Young-diagram inequalities for an SU(3) strip with four sites, one triangle, one square and one pendant site per cell

For each n ∈ ℤ, the sites aₙ, bₙ, cₙ and dₙ have three states (colours), P swaps two sites, and

H = Σₙ [2 [P(aₙ, bₙ) + P(aₙ, cₙ) + P(cₙ, aₙ₊₁) + P(cₙ, cₙ₊₁)] + P(aₙ, dₙ) + P(dₙ, aₙ₊₁)].

Bound the ground-state energy per cell, e, in exact rationals.

Bounds and percentage ranges are rounded outwards (lower ends down, upper ends up), but values after ≈ are rounded to the nearest. The gap and percentages come from the printed bounds.

Averaged over n, let x = ⟨P(aₙ, bₙ)⟩, y = ⟨P(aₙ, cₙ) + P(cₙ, aₙ₊₁)⟩/2, z = ⟨P(aₙ, dₙ) + P(dₙ, aₙ₊₁)⟩/2 and u = ⟨P(cₙ, cₙ₊₁)⟩, so that e = 2x + 4y + 2z + 2u. A block here is two groups of sites, with one coupling inside each and one between them. The sum P(A) of all swaps in a group equals Σ(column − row) over the boxes of its Young diagram, which has at most three rows and is written by row lengths. The swaps across are P(A; B) = P(A ∪ B) − P(A) − P(B), and α⊗β → γ gives the diagrams of A, B and A ∪ B. A block's lowest level, averaged over its images under the lattice's symmetries, is a linear inequality on the means, and a linear program combines these.

Single bonds give x ≥ −1, y ≥ −1, z ≥ −1 and u ≥ −1, so e ≥ −2 − 4 − 2 − 2 = −10. Such blocks of three gain nothing in x, y, z and u alone.

Blocks of four sites:
- P(c₁, b₂, c₂; a₂) is least for [21]⊗[1] → [211], at −2 − 0 = −2, so x + 2y ≥ −2 (the last optimum had −3).
- P(a₁, a₂; c₁, d₁) is least for [11]⊗[2] → [211], at −2 + 1 − 1 = −2, tied with [2]⊗[11] → [211] and [2]⊗[2] → [22], so y + z ≥ −1 (was −2).
- P(c₁, a₂, c₃; c₂) is least for [21]⊗[1] → [211], at −2 − 0 = −2, so y + 2u ≥ −2 (was −3).
Then e = (3/2)x + (1/2)(x + 2y) + 2(y + z) + (y + 2u) ≥ −3/2 − 1 − 2 − 2 = −13/2 = −6.5. An optimal point is x = −1, y = −1/2, z = −1/2, u = −3/4.

Blocks of five sites:
- P(c₁, d₁, b₂, c₂; a₂) is least for [22]⊗[1] → [221], at −2 − 0 = −2, tied with [31]⊗[1] → [311], so x + 2y + z ≥ −2 (was −5/2).
- P(d₁, b₂, c₂, d₂; a₂) is least for [22]⊗[1] → [221], at −2 − 0 = −2, tied with [31]⊗[1] → [311], so x + y + 2z ≥ −2 (was −5/2).
- P(c₁, a₂, a₃, c₃; c₂) is least for [22]⊗[1] → [221], at −2 − 0 = −2, tied with [31]⊗[1] → [311], so y + u ≥ −1 (was −5/4).
Then e = (2/3)x + (2/3)(x + 2y + z) + (2/3)(x + y + 2z) + 2(y + u) ≥ −2/3 − 4/3 − 4/3 − 2 = −16/3 ≈ −5.3333. An optimal point is x = −1, y = −1/3, z = −1/3, u = −2/3.

Blocks of six sites:
- P(c₁, d₁, b₂, c₂, d₂; a₂) is least for [32]⊗[1] → [321], at 0 − 2 = −2, tied with [41]⊗[1] → [411], so x + 2y + 2z ≥ −2 (was −7/3).
Then e = x + (x + 2y + 2z) + 2(y + u) ≥ −1 − 2 − 2 = −5. An optimal point is x = −1, y = −1/2, z = 0, u = −1/2.

All two-group blocks of up to six among nine consecutive sites (ordered a₁, b₁, c₁, d₁, a₂, …), with 22 unknowns, stay at −5.

From above, take products of antisymmetrized blocks. A swap is −1 inside one, and between blocks its mean is the chance of equal colours. Periods of 1, 2 and 3 cells were searched.
- Single sites, repeated every two cells: give colour 1 to a₁, a₂, colour 2 to b₁, c₁, d₁, b₂, d₂ and colour 3 to c₂. Then x = 0, y = 0, z = 0 and u = 0, so e ≤ 0.
- Pairs, repeated every two cells: antisymmetrize a₁b₁ in colours {1, 2} and c₁a₂ in colours {1, 2}; give colour 3 to d₁, b₂, c₂, d₂. Then x = (−1 + 0)/2 = −1/2, y = (1/2 + 2×0 − 1)/4 = −1/8, z = 0 and u = 0, so e ≤ −3/2 = −1.5.
- Up to three sites, repeated every two cells: antisymmetrize d₁a₂b₂ in a singlet and c₂a₃c₃ in a singlet; give colour 1 to b₁, d₂. Then x = (1/3 − 1)/2 = −1/3, y = (−2×1 + 2×1/3)/4 = −1/3, z = (−1 + 3×1/3)/4 = 0 and u = (1/3 − 1)/2 = −1/3, so e ≤ −8/3 ≈ −2.6667.

Numerically, weighted clusters of 9 sites certify e ≥ −4.565 (0.8 s for the best cluster tried), and a matrix-product state of bond dimension 32 certifies e ≤ −3.940 (5 s). The gap between the rational bounds −5 and −8/3 is 2.33, about 32% of the best upper bound's depth below the infinite-temperature energy of 10/3. By the numerical bounds, the rational lower bound's own error is 18 to 46% of that gap.

The matrix-product state has x = −0.617, y = −0.385, z = −0.198 and u = −0.385 (uncertified).

With coupling J on the x, y and u bonds, e = Jx + 2Jy + 2z + Ju. The inequalities above give:

J | optimal x, y, z, u | e ≥
0 to 1 | 0, 0, −1, −1 | −2 − J
1 to 2 | −1, 0, −1/2, −1 | −1 − 2J
2 to 4 | −1, −1/2, 0, −1/2 | −(5/2)J